Weighted Anderson clusters for a spin-½ Heisenberg strip with three sites, one square and two pentagons per cell

Each cell n ∈ ℤ has spins aₙ, bₙ and cₙ of length ½ (ħ = 1), and

H = Σₙ [aₙ·cₙ + aₙ·aₙ₊₁ + aₙ·bₙ₊₁ + bₙ·cₙ₊₁ + cₙ·aₙ₊₂].

Bound the ground-state energy per cell, e, by sharing each coupling among its copies in a finite cluster, equally and then optimally.

Gaps come from the printed, rounded bounds.

If the translates of K add up to H, then e is at least K's lowest level. All bounds are verified and rounded outwards. On the consecutive sites c₁, a₂, b₂, c₂, a₃, b₃, c₃ (written c₁…c₃), equal shares give

K = (1/2) (a₂·c₂ + a₃·c₃) + a₂·a₃ + a₂·b₃ + b₂·c₃ + c₁·a₃.

The sectors of K begin at −2.448 for total spin ½ (14 multiplets), −1.780 for 3/2 (14), −0.718 for 5/2 (6) and 1.25 for 7/2 (1). So e ≥ −2.448.

On a₁…c₃, equal shares give

K = (1/3) (a₁·c₁ + a₂·c₂ + a₃·c₃) + (1/2) (a₁·a₂ + a₂·a₃ + a₁·b₂ + a₂·b₃ + b₁·c₂ + b₂·c₃) + c₁·a₃.

The sectors of K begin at −2.182 for total spin ½ (42 multiplets), −1.765 for 3/2 (48), −1.145 for 5/2 (27), −0.223 for 7/2 (8) and 1.25 for 9/2 (1). So e ≥ −2.182.

The lowest multiplet has ⟨a₁·c₁⟩ = −0.17, ⟨a₂·c₂⟩ = −0.14 and ⟨a₃·c₃⟩ = −0.02; ⟨a₁·a₂⟩ = −0.39 and ⟨a₂·a₃⟩ = −0.19; ⟨a₁·b₂⟩ = −0.32 and ⟨a₂·b₃⟩ = −0.51; ⟨b₁·c₂⟩ = −0.73 and ⟨b₂·c₃⟩ = −0.61. To first order, moving part of a positive coupling to a copy with a higher mean raises the level. Optimizing and rounding gives

K = 0.2 a₁·c₁ + 0.8 a₃·c₃ + 0.2 a₁·a₂ + 0.8 a₂·a₃ + a₁·b₂ + b₂·c₃ + c₁·a₃.

The sectors of K begin at −1.990 for total spin ½, −1.990 for 3/2, −1.990 for 5/2, −0.615 for 7/2 and 1.25 for 9/2. So e ≥ −1.990. These shares leave b₁, c₂ and b₃ out altogether. This cluster's −1.985 in the table below uses the shares before rounding.

Matrix-product states of bond dimension χ give e ≤ −1.065 (χ = 2), −1.251 (χ = 4), −1.401 (χ = 8), −1.467 (χ = 16), −1.522 (χ = 32) and −1.535 (χ = 48). For 10 of the 22 clusters tried, picked by their results, the table has the lower bound with equal shares, that level's total spin, and the bound with optimized shares. A gap is the distance to −1.535 as a fraction of |e| ≈ 1.535.

cluster | spins | states | equal shares | total spin | gap | optimized | gap | time
c₁…c₃ | 7 | 128 | −2.448 | ½ | 59% | −2.436 | 59% | 0.02 s
c₁…a₄ | 8 | 256 | −2.436 | 0 | 59% | −2.407 | 57% | 0.05 s
a₁…c₃ | 9 | 512 | −2.182 | ½ | 42% | −1.985 | 29% | 0.1 s
a₁…a₄ | 10 | 1024 | −1.985 | 0 | 29% | −1.878 | 22% | 0.2 s
b₁…b₄ | 10 | 1024 | −2.018 | 1 | 31% | −1.944 | 27% | 0.1 s
c₁…c₄ | 10 | 1024 | −1.966 | 1 | 28% | −1.851 | 21% | 0.2 s
b₁…c₄ | 11 | 2048 | −1.866 | ½ | 22% | −1.768 | 15% | 0.2 s
a₁…c₄ | 12 | 4096 | −1.842 | 1 | 20% | −1.746 | 14% | 0.4 s
c₁…c₅ | 13 | 8192 | −1.826 | ½ | 19% | −1.723 | 12% | 0.7 s
b₁…c₅ | 14 | 16384 | −1.769 | 1 | 15% | −1.711 | 11% | 2 s

So −1.711 ≤ e ≤ −1.535. The lower bound comes from the row b₁…c₅, whose shares are listed below. Optimized, b₁…c₄ already beats the −1.769 of 14 spins with equal shares.

On b₁…c₅, the rounded shares below, listed from left to right, prove e ≥ −1.711. At the optimum, some state of the lowest level gives all copies of a term one mean. The means are uncertified.

term | copies' means at equal shares | new shares | common mean at the optimum | trial state
aₙ·cₙ | −0.22, −0.13, −0.17, −0.26 | 0.19, 0.28, 0.32, 0.21 | −0.177 | −0.179
aₙ·aₙ₊₁ | −0.27, −0.17, −0.28 | 0.26, 0.48, 0.26 | −0.248 | −0.258
aₙ·bₙ₊₁ | −0.47, −0.23, −0.53 | 0.28, 0.5, 0.22 | −0.370 | −0.293
bₙ·cₙ₊₁ | −0.62, −0.53, −0.42, −0.56 | 0.24, 0.19, 0.28, 0.29 | −0.513 | −0.496
cₙ·aₙ₊₂ | −0.54, −0.22, −0.41 | 0.26, 0.51, 0.23 | −0.403 | −0.310

Periodic rings have the uncertified energies per cell −1.4610 for 3 cells (above [−1.711, −1.535]), −1.3682 for 4 (above) and −1.6000 for 5 (inside).

With coupling J on cₙ·aₙ₊₂, the cluster a₁…c₃ has these rounded best shares. The upper bounds use χ ≤ 16.

J | equal-share bound | shares of aₙ·cₙ | aₙ·aₙ₊₁ | aₙ·bₙ₊₁ | bₙ·cₙ₊₁ | e ≥ | e ≤
0.25 | −1.714 | 0.15, 0.1, 0.75 | 0.45, 0.55 | 0.85, 0.15 | 0, 1 | −1.567 | −1.386
0.5 | −1.848 | 0.1, 0.1, 0.8 | 0.4, 0.6 | 0.9, 0.1 | 0, 1 | −1.709 | −1.394
1.5 | −2.539 | 0.2, 0, 0.8 | 0.15, 0.85 | 1, 0 | 0, 1 | −2.302 | −1.633
2 | −2.903 | 0.3, 0, 0.7 | 0.1, 0.9 | 1, 0 | 0, 1 | −2.646 | −1.874